He⁺ in a spherical cavity with a screening cloud: hypervirial bounds

In atomic units, H = −½∇² − 2/r + 0.3 − 0.004r² acts in the 3D continuum region r < 5, with ψ = 0 at r = 5. The terms after the first two are the potential of a uniform cloud of charge −1 that fills the ball. Use moments of the density to locate E, the lowest level with ℓ = 1, and its force on the wall at r = R = 5, meaning −∂E/∂R at fixed potential. Levels are counted within that sector.

Bounds, including intermediate ones, are rounded outwards (lower ones down, upper ones up). Gaps come from the printed numbers.

With r = 5x and e = 50E, u = r × (radial function) obeys −u″ + Qu = eu, where Q = 2/x² − 20/x + 15 − 5x². Let ∫u² dx = 1 and w = u′(1)². For g(0) = 0, the commutator with g∂ + ∂g gives ⟨Dg⟩ = g(1)w, where Dg = ½g‴ + 2(e − Q)g′ − Q′g. So
  g = x: w = 2e + 20⟨1/x⟩ − 30 + 20⟨x²⟩
  g = x²: w = 4e⟨x⟩ − 4⟨1/x⟩ + 60 − 60⟨x⟩ + 30⟨x³⟩
  g = x³: w = 6e⟨x²⟩ − 5 + 100⟨x⟩ − 90⟨x²⟩ + 40⟨x⁴⟩
  g = x⁴: w = 8e⟨x³⟩ + 140⟨x²⟩ − 120⟨x³⟩ + 50⟨x⁵⟩
  g = x⁵: w = 10e⟨x⁴⟩ + 14⟨x²⟩ + 180⟨x³⟩ − 150⟨x⁴⟩ + 60⟨x⁶⟩
  g = x⁶: w = 12e⟨x⁵⟩ + 40⟨x³⟩ + 220⟨x⁴⟩ − 180⟨x⁵⟩ + 70⟨x⁷⟩
  g = x⁷: w = 14e⟨x⁶⟩ + 81⟨x⁴⟩ + 260⟨x⁵⟩ − 210⟨x⁶⟩ + 80⟨x⁸⟩
  g = x⁸: w = 16e⟨x⁷⟩ + 140⟨x⁵⟩ + 300⟨x⁶⟩ − 240⟨x⁷⟩ + 90⟨x⁹⟩
If Dg > 0 inside and g(1) ≤ 0, the two sides have opposite signs, so no level has that e. Dg is linear in e, so checking two energies excludes all between. The windows below are placed knowing the levels, from local-energy bounds.

The terms 0.3 − 0.004r² are at least 0.2. Removing the wall at r = 5 lowers every level, to the Coulomb level n = 1 + 1 = 2, so E ≥ −2²/(2·2²) + 0.2 = −0.3000. The search therefore starts at e = −15.

g = x + 5x² − 122x³ + 499x⁴ − 951x⁵ + 976x⁶ − 525x⁷ + 117x⁸ has g(1) = 0 and
  x·Dg = e(2x + 20x² − 732x³ + 3992x⁴ − 9510x⁵ + 11712x⁶ − 7350x⁷ + 1872x⁸) + 880x − 12500x² + 67546x³ − 191870x⁴ + 309965x⁵ − 270850x⁶ + 88290x⁷ + 40240x⁸ − 42000x⁹ + 10530x¹⁰.
At e = −15 that is 850x − 12800x² + 78526x³ − 251750x⁴ + 452615x⁵ − 446530x⁶ + 198540x⁷ + 12160x⁸ − 42000x⁹ + 10530x¹⁰, which stays above 0.58x on 0 < x < 1, coming closest near x = 0.53.
At e = −14 that is 852x − 12780x² + 77794x³ − 247758x⁴ + 443105x⁵ − 434818x⁶ + 191190x⁷ + 14032x⁸ − 42000x⁹ + 10530x¹⁰, which stays above 0.2x on 0 < x < 1, coming closest near x = 0.51.
This excludes −15 ≤ e ≤ −14.

g = x + 4x² − 288x³ + 1610x⁴ − 3688x⁵ + 4238x⁶ − 2445x⁷ + 568x⁸ has g(1) = 0 and
  x·Dg = e(2x + 16x² − 1728x³ + 12880x⁴ − 36880x⁵ + 50856x⁶ − 34230x⁷ + 9088x⁸) + 4 + 1650x − 29040x² + 199708x³ − 687400x⁴ + 1275995x⁵ − 1238520x⁶ + 462570x⁷ + 160340x⁸ − 195600x⁹ + 51120x¹⁰.
At e = 0 that is 4 + 1650x − 29040x² + 199708x³ − 687400x⁴ + 1275995x⁵ − 1238520x⁶ + 462570x⁷ + 160340x⁸ − 195600x⁹ + 51120x¹⁰, which stays above 0.49 on 0 < x < 1, coming closest near x = 0.52.
At e = 3 that is 4 + 1656x − 28992x² + 194524x³ − 648760x⁴ + 1165355x⁵ − 1085952x⁶ + 359880x⁷ + 187604x⁸ − 195600x⁹ + 51120x¹⁰, which stays above 1.7 on 0 < x < 1, coming closest near x = 0.19.
This excludes 0 ≤ e ≤ 3.

Local-energy bounds show that the lowest level is the only one between e = −14 and 0, with the next Δ ≈ 32.9 higher. For each degree of g, linear programs extend chains of excluded windows inwards from those two values until the steps become small, each aimed part of the way to the known level and checked exactly. On what is left, any g with g(1) = 1 puts w between the extremes of Dg.
degree | new windows | e ≥ | e ≤ | gap/Δ | w ≥ | w ≤ | seconds
4 | 0 | −14 | 0 | 0.43 | 0 | 27 | 0.07
6 | 0 | −14 | 0 | 0.43 | 4 | 25 | 0.09
8 | 9 | −13.6 | −6.2 | 0.22 | 5.4 | 13.7 | 0.3
10 | 12 | −10.7 | −9.1 | 0.049 | 7.9 | 9.7 | 0.4
12 | 10 | −9.95 | −9.76 | 0.0058 | 8.74 | 8.95 | 0.4
14 | 13 | −9.893 | −9.853 | 0.0012 | 8.803 | 8.848 | 0.7
16 | 20 | −9.884 | −9.869 | 4.6e-4 | 8.813 | 8.829 | 0.9
The best of these give −0.19768 ≤ E ≤ −0.19738, and the force w/(2R³) = w/250 lies between 0.035252 and 0.035316.

The eigenfunction has e ≈ −9.880, ⟨1/x⟩ ≈ 2.7034, ⟨x⟩ ≈ 0.44389 and ⟨x²⟩ ≈ 0.22550 (uncertified), so the first relation reads w ≈ −19.760 + 54.068 − 30.000 + 4.510 ≈ 8.82.